A two-dimensional donor with Rashba and Dresselhaus couplings, in a Zeeman field

In effective atomic units, H = ½p² + σ_xp_y − 0.25σ_z − 1/r, with Pauli matrices σ. The Rashba and Dresselhaus constants are 0.5 and 0.5, with x along [110]. Enclose E, the second level with J_z = L_z + σ_z/2 ≡ 1/2 mod 2, in the 2D continuum.

Bounds are rounded outwards (lower ones down, upper ones up). Gaps and percentages come from the printed numbers.

Without the attraction, H₀ has the lowest band ½p² − √(p_y² + 0.25²). At its minimum the spin makes an angle with the field whose cosine is 0.25, and the energy is E₀ = −1²/2 − 0.25²/2 = −0.53125.

Giving 0.2p² to the attraction puts its second level in this sector, n = 3/2, at −(2/9)/0.4. Then the band of H₀ − 0.2p² starts at −1²/1.2 − 0.6·0.25²/2 = −409/480. Together, E ≥ −1.4077.

To prove E ≥ ε, show that H − ε has at most one negative eigenvalue. For a share t of the kinetic energy, write H − ε = [t(p² + λ²)/2 − 1/r] + W. The bracket is diagonal in the Sturmians, which are Coulomb functions with the common exponent λ and ⟨1/r⟩ = 1. Its entries are tλn − 1, with n = radial nodes + |m| + ½, so only the first few are negative. If W ≥ 0, then W ≥ WP(PWP)⁻¹PW for any projector P (Aronszajn), and with P on a few Sturmians that leaves a finite matrix.

Now P takes all Sturmians with n ≤ N. The upper bound is Rayleigh–Ritz's in the same shells, with its own λ, and both are checked in interval arithmetic.
N | functions | λ | t | lower | upper | gap/binding | seconds, given λ
3/2 | 4 | 1.3 | 0.36 | −1.11 | −0.47 | 2.4 | 0.009
5/2 | 9 | 1.3 | 0.27 | −0.95 | −0.66 | 1.1 | 0.009
9/2 | 25 | 1.3 | 0.204 | −0.827 | −0.770 | 0.22 | 0.01
13/2 | 49 | 1.3 | 0.187 | −0.7998 | −0.7908 | 0.034 | 0.02
19/2 | 100 | 1.3 | 0.184 | −0.79489 | −0.79454 | 0.0013 | 0.03
27/2 | 196 | 1.3 | 0.18 | −0.7947342 | −0.7947305 | 1.4e-5 | 0.04
39/2 | 400 | 1.3 | 0.18 | −0.7947325172 | −0.7947325147 | 9.5e-9 | 0.2
The binding energy obeys 0.2634825147 ≤ E₀ − E ≤ 0.2634825172, and relative gaps use its lower end. The earlier lower bound falls short of the best upper one by 233% (shared kinetic energy).

Keeping only the lowest angular momenta, at N = 27/2 and the same λ, with t searched afresh:
max abs(m) | its weight in ψ at N = 39/2 (uncertified) | lower | upper
0 | 0.5019 | −1.50 | −0.47
1 | 0.2085 | −1.07 | −0.67
2 | 0.1718 | −0.94 | −0.749
3 | 0.0605 | −0.847 | −0.776
4 | 0.0382 | −0.812 | −0.7868

The best Ritz function's moments (uncertified) are ⟨1/r⟩ ≈ 0.512, ⟨r⟩ ≈ 2.53, ⟨σ_xp_y⟩ ≈ −0.859 and ⟨σ_z⟩ ≈ 0.437.

Other levels, bounded the same way:
sector | level | lower | upper | level − E ≥ | ≤
J_z ≡ −1/2 mod 2 | 1 | −2.33180 | −2.33174 | −1.53707 | −1.53700
J_z ≡ 1/2 mod 2 | 1 | −2.68733 | −2.68730 | −1.89260 | −1.89256

Varying a factor on the coupling:
factor | E₀ | binding at least | at most
0.3 | −0.25 | 0.23959 | 0.23960
0.7 | −0.3088 | 0.28832 | 0.28833
1 | −0.53125 | 0.26348 | 0.26349
1.4 | −0.9959 | 0.24199 | 0.24201
So the binding energy isn't monotonic in it.